Bounds on Li₂H₂⁶⁺ (line with spacings R, 2R/3 and R, R = 1.25 bohr) carried over from other molecules

Two electrons move in the continuum around fixed nuclei: H(1), Li(1), Li(2) and H(2) lie on a line in that order, with spacings R, 2R/3 and R, where R = 1.25. In atomic units Ĥ = h₁ + h₂ + 1/r₁₂, with h = −∇²/2 − 1/r_H(1) − 3/r_Li(1) − 3/r_Li(2) − 1/r_H(2). Energies omit the nuclear repulsion, 9/0.8333 + 2·3/1.25 + 2·3/2.0833 + 1/3.3333 ≈ 18.780. The point group is D∞h, of whose rotations about the z axis only multiples of 45° are used to sort the states. How well do certified results for other charges and sizes bound the energy E of its lowest singlet and triplet, with no new integral?

Bounds are rounded outwards (lower ones down, upper ones up), with L/κ and its weighted sum rounded down and the cost of missing charge up. Percentages come from the printed numbers.

Let another molecule have the certified lower bound L, and fit on some of these centres when enlarged κ times. Scaling gives κT − ΣZ/r + 1/r₁₂ ≥ L/κ with its charges Z, where T is the kinetic energy. Averaging over equivalent placings shares those charges out. From a library of solved molecules of comparable charge and size, a linear program picks some, with weights w that use no more repulsion than Ĥ has (Σw ≤ 1), and leave a share t = 1 − Σwκ ≥ 0 of T. If charges totalling z are missing once w is rounded down, they and tT are bounded like a hydrogenic atom, which costs z²/t for singlets and 5z²/(8t) for triplets. Then E is at least Σ wL/κ less that cost. Each row names a molecule, its charges and the centres that it is put on, and κ is the first two centres' distance here over that in the molecule (rounded up if irrational). The linear program is run with molecules of up to two, three and then four centres, and a run is left out if it closes under a tenth of the remaining gap to the direct upper bound below.

singlets of diatomics | L | κ | Z at H(1) | Z at Li(1) | L/κ | w
Li₂⁴⁺ (3, 3) on Li(1), Li(2) | −13.512 | 0.833333/1.25 ≈ 2/3 | 0 | 3 | −20.268 | 2/3
C₂¹⁰⁺ (6, 6) on H(1), Li(2) | −44.857 | 2.083333/1.25 ≈ 5/3 | 3 | 3 | −26.915 | 1/3
weighted sum |  | 1 | 1 | 3 | −22.4837 | 1

No charge is missing, so E ≥ −22.4837.

singlets of up to three centres | L | κ | Z at H(1) | Z at Li(1) | L/κ | w
Li₂He⁶⁺ (3, 3, 2) on Li(1), Li(2), H(2) | −17.059 | 0.833333/1 ≈ 5/6 | 1 | 3 | −20.471 | 0.2
Li₃⁷⁺ (3, 3, 3) on Li(1), Li(2), H(2) | −20.675 | 0.833333/0.8 ≈ 25/24 | 1.5 | 3 | −19.848 | 8/15
Li₂⁴⁺ (3, 3) on Li(1), Li(2) | −16.541 | 0.833333/0.8 ≈ 25/24 | 0 | 3 | −15.880 | 4/15
weighted sum |  | 1 | 1 | 3 | −18.9145 | 1

No charge is missing, so E ≥ −18.9145. From above, the library's best singlet trial function for this shape, that of Li₂He₂⁸⁺ (2, 3, 3, 2) on H(1), Li(1), Li(2), H(2), with κ = 1.25, has T ≤ 9.974, 1/r₁₂ ≤ 1.750 and Σ1/r ≥ 1.578 at H(1)/H(2) and 4.936 at Li(1)/Li(2), so E ≤ 9.974/1.25² + (1.750 − 2·1.578 − 6·4.936)/1.25 ≤ −18.434.

triplets of diatomics | L | κ | Z at H(1) | Z at Li(1) | L/κ | w
BeLi⁵⁺ (4, 3) on Li(1), H(2) | −14.909 | 2.083333/2.5 ≈ 5/6 | 1.5 | 2 | −17.891 | 0.455
Be₂⁶⁺ (4, 4) on Li(1), Li(2) | −24.146 | 0.833333/0.8 ≈ 25/24 | 0 | 4 | −23.181 | 0.43
C₂¹⁰⁺ (6, 6) on H(1), Li(2) | −43.352 | 2.083333/1.5 ≈ 25/18 | 3 | 3 | −31.214 | 0.064
NB¹⁰⁺ (7, 5) on Li(1), H(2) | −45.865 | 2.083333/1.25 ≈ 5/3 | 2.5 | 3.5 | −27.519 | 0.049
weighted sum |  | 7183/7200 | 0.997 | 2.9935 | −21.4544 | 0.998

With z = 2·0.003 + 2·0.0065 and t = 17/7200, E ≥ −21.4544 − 0.0956 = −21.5500.

triplets of up to three centres | L | κ | Z at H(1) | Z at Li(1) | L/κ | w
He₂H³⁺ (2, 2, 1) on Li(1), Li(2), H(2) | −6.930 | 0.833333/1.25 ≈ 2/3 | 0.5 | 2 | −10.395 | 0.263
Li₃⁷⁺ (3, 3, 3) on Li(1), Li(2), H(2) | −19.172 | 0.833333/0.8 ≈ 25/24 | 1.5 | 3 | −18.406 | 0.373
BeLiHe⁷⁺ (4, 3, 2) on Li(1), Li(2), H(2) | −21.861 | 0.833333/0.8 ≈ 25/24 | 1 | 3.5 | −20.987 | 0.307
B₂⁸⁺ (5, 5) on Li(1), Li(2) | −42.280 | 0.833333/0.4 ≈ 25/12 | 0 | 5 | −20.295 | 0.054
weighted sum |  | 5977/6000 | 0.998 | 2.9895 | −17.1383 | 0.997

With z = 2·0.002 + 2·0.0105 and t = 23/6000, E ≥ −17.1383 − 0.1020 = −17.2403.

triplets of up to four centres | L | κ | Z at H(1) | Z at Li(1) | L/κ | w
He₂H³⁺ (2, 2, 1) on Li(1), Li(2), H(2) | −6.930 | 0.833333/1.25 ≈ 2/3 | 0.5 | 2 | −10.395 | 0.229
BeLiHe⁷⁺ (4, 3, 2) on Li(1), Li(2), H(2) | −21.861 | 0.833333/0.8 ≈ 25/24 | 1 | 3.5 | −20.987 | 0.459
Li₂He₂⁸⁺ (2, 3, 3, 2) on H(1), Li(1), Li(2), H(2) | −21.495 | 1.25/1 = 1.25 | 2 | 3 | −17.196 | 0.213
Li₂⁴⁺ (3, 3) on Li(1), Li(2) | −14.232 | 0.833333/0.8 ≈ 25/24 | 0 | 3 | −13.663 | 0.098
weighted sum |  | 0.999125 | 0.9995 | 2.9975 | −17.0153 | 0.999

With z = 2·0.0005 + 2·0.0025 and t = 0.000875, E ≥ −17.0153 − 0.0258 = −17.0411. From above, the library's best triplet trial function for this shape, that of LiHeH₂⁵⁺ (1, 3, 2, 1) on H(1), Li(1), Li(2), H(2), with κ = 1, has T ≤ 8.121, 1/r₁₂ ≤ 0.905 and Σ1/r ≥ 1.346 at H(1), 4.136 at Li(1), 3.384 at Li(2) and 1.346 at H(2), so E ≤ 8.121 + (0.905 − 1.346 − 3·4.136 − 3·3.384 − 1.346) ≤ −16.226.

Solving this system directly shows the losses. In brackets is each bound's distance from the direct upper bound, relative to the ionization energy (the ion's ground energy, from a separate trial function, less this level's upper bound: −10.187 + 18.724 = 8.537 for ¹Σg⁺, −10.187 + 16.708 = 6.521 for ³Σu⁺):

spin | direct enclosure | direct, without electron repulsion | carried lower bounds | carried upper bound
singlet | [−18.72405647, −18.72405360] | −20.382 (19%) | −22.4837 (44%), −18.9145 (2.2%) | −18.434 (3.4%)
triplet | [−16.70899658, −16.70898889] | −17.765 (16%) | −21.5500 (74%), −17.2403 (8.1%), −17.0411 (5.1%) | −16.226 (7.4%)

The carried bounds alone put the triplet at least 1.3929 above the singlet.